Ising square-lattice fragment of seven spins with a uniform cavity mode

With Pauli matrices X, Y, Z, and no cut-off on the quanta, whose energy is the unit,
H = h + a†a + gV(a + a†), g = 0.2,
h = X₁ + X₂ + X₃ + X₄ + X₅ + X₆ + X₇ − 0.25(Z₁Z₂ + Z₂Z₃ + Z₂Z₇ + Z₃Z₄ + Z₃Z₆ + Z₄Z₅ + Z₅Z₆),
V = Z₁ + Z₂ + Z₃ + Z₄ + Z₅ + Z₆ + Z₇.
Enclose the lowest energy E.

Bounds are rounded outwards (lower ones down, upper ones up). Gaps come from the printed numbers.

h has the lowest level −7.111. With |A|² = A†A, dropping |a + gV|² leaves h − 0.04V² ≥ −7.573, where
V² = 7 + 2(Z₁Z₂ + Z₁Z₃ + Z₁Z₄ + Z₁Z₅ + Z₁Z₆ + Z₁Z₇ + Z₂Z₃ + Z₂Z₄ + Z₂Z₅ + Z₂Z₆ + Z₂Z₇ + Z₃Z₄ + Z₃Z₅ + Z₃Z₆ + Z₃Z₇ + Z₄Z₅ + Z₄Z₆ + Z₄Z₇ + Z₅Z₆ + Z₅Z₇ + Z₆Z₇).
The bound ignores the commutators
C = [h, V] = −2i(Y₁ + Y₂ + Y₃ + Y₄ + Y₅ + Y₆ + Y₇),
D = [V, C] = −4(X₁ + X₂ + X₃ + X₄ + X₅ + X₆ + X₇),
C†C = 28 + 8(Y₁Y₂ + Y₁Y₃ + Y₁Y₄ + Y₁Y₅ + Y₁Y₆ + Y₁Y₇ + Y₂Y₃ + Y₂Y₄ + Y₂Y₅ + Y₂Y₆ + Y₂Y₇ + Y₃Y₄ + Y₃Y₅ + Y₃Y₆ + Y₃Y₇ + Y₄Y₅ + Y₄Y₆ + Y₄Y₇ + Y₅Y₆ + Y₅Y₇ + Y₆Y₇).

Eigenstates have ⟨[H, Va]⟩ = ⟨(C − V)a − gV²⟩ = 0. Adding cg times this and its adjoint turns the square into |a + g(1 − c)V − gcC|², and leaves h − g²[(1 + c²)V² − c(1 − c)D + c²C†C]. Its lowest level, a lower bound on E for any c, is at least −7.464 at c = 0.15, −7.448 at 0.2, −7.444 at 0.25, −7.450 at 0.3 and −7.496 at 0.4 (near the best of eleven values tried, 70 ms in all). For c = 0.25 the operator is
h − 0.0425V² + 0.0075D − 0.0025C†C = −0.3675 + 0.97(X₁ + X₂ + X₃ + X₄ + X₅ + X₆ + X₇) − 0.02(Y₁Y₂ + Y₁Y₃ + Y₁Y₄ + Y₁Y₅ + Y₁Y₆ + Y₁Y₇ + Y₂Y₃ + Y₂Y₄ + Y₂Y₅ + Y₂Y₆ + Y₂Y₇ + Y₃Y₄ + Y₃Y₅ + Y₃Y₆ + Y₃Y₇ + Y₄Y₅ + Y₄Y₆ + Y₄Y₇ + Y₅Y₆ + Y₅Y₇ + Y₆Y₇) − 0.335(Z₁Z₂ + Z₂Z₃ + Z₂Z₇ + Z₃Z₄ + Z₃Z₆ + Z₄Z₅ + Z₅Z₆) − 0.085(Z₁Z₃ + Z₁Z₄ + Z₁Z₅ + Z₁Z₆ + Z₁Z₇ + Z₂Z₄ + Z₂Z₅ + Z₂Z₆ + Z₃Z₅ + Z₃Z₇ + Z₄Z₆ + Z₄Z₇ + Z₅Z₇ + Z₆Z₇).

The adiabatic bound works with the coordinate q = (a + a†)/2 instead. The zero-point energy of an oscillator of frequency κ gives a†a ≥ (1 − κ²)q² − (1 − κ)/2, and what is left can be minimized at each q. The lowest level of h + 0.4qV is concave in q, so it lies above its chords, and its slope is at most 2.8 in size. At q = 0, ±0.2, …, ±1.6 it is at least −7.112, −7.152, −7.269, −7.454, −7.694, −7.98, −8.303, −8.656, −9.034. With κ = 0.4 the worst piece is −6.734 − 1.2q + 0.84q² − 0.3, at q ≈ 0.714, so E ≥ −7.463. A finer and wider grid gives −7.457 at κ = 0.4, and a coherent state at q = 0.2 gives E ≤ −7.111.

Ritz gives −7.263 with 1 quantum, −7.305 with 2, −7.3221 with 4 and −7.3232057 with 8. From below, E ≥ x if every 128×128 pivot Fₙ = h + n − x − (n + 1)g²VFₙ₊₁⁻¹V is positive, where a completed square shows Fₙ ≥ n/2 for large n. With that and Ritz at 20 quanta, E is in [−7.3232067, −7.3232066] (0.5 s). Relative to the shift from h's level (≈ 0.212) the gaps are 118% (square), 57% (commutator) and 63% (adiabatic).

uncertified means | h | V² | D | C†C
lowest level at c = 0 | −7.00 | 14.44 | 26.31 | 12.58
at c = 0.25 | −6.97 | 14.97 | 26.13 | 12.17
Ritz state, with ⟨a†a⟩ ≈ 0.20 | −6.90 | 13.51 | 26.04 | 20.27

As g varies, with the lower bounds on the left:
g | square | commutator (c) | adiabatic (κ) | E | coherent state
0.05 | −7.135 | −7.127 (0.25) | −7.132 (0.96) | [−7.121, −7.120] | −7.111
0.1 | −7.209 | −7.176 (0.25) | −7.187 (0.85) | [−7.152, −7.151] | −7.111
0.15 | −7.346 | −7.271 (0.25) | −7.278 (0.7) | [−7.212, −7.211] | −7.111
0.2 | −7.573 | −7.444 (0.25) | −7.457 (0.4) | [−7.324, −7.323] | −7.111
0.3 | −8.600 | −8.451 (0.15) | −8.651 (0.1) | [−8.241, −8.240] | −8.170
0.4 | −11.084 | −11.014 (0.1) | −11.366 (0.05) | [−10.900, −10.899] | −10.873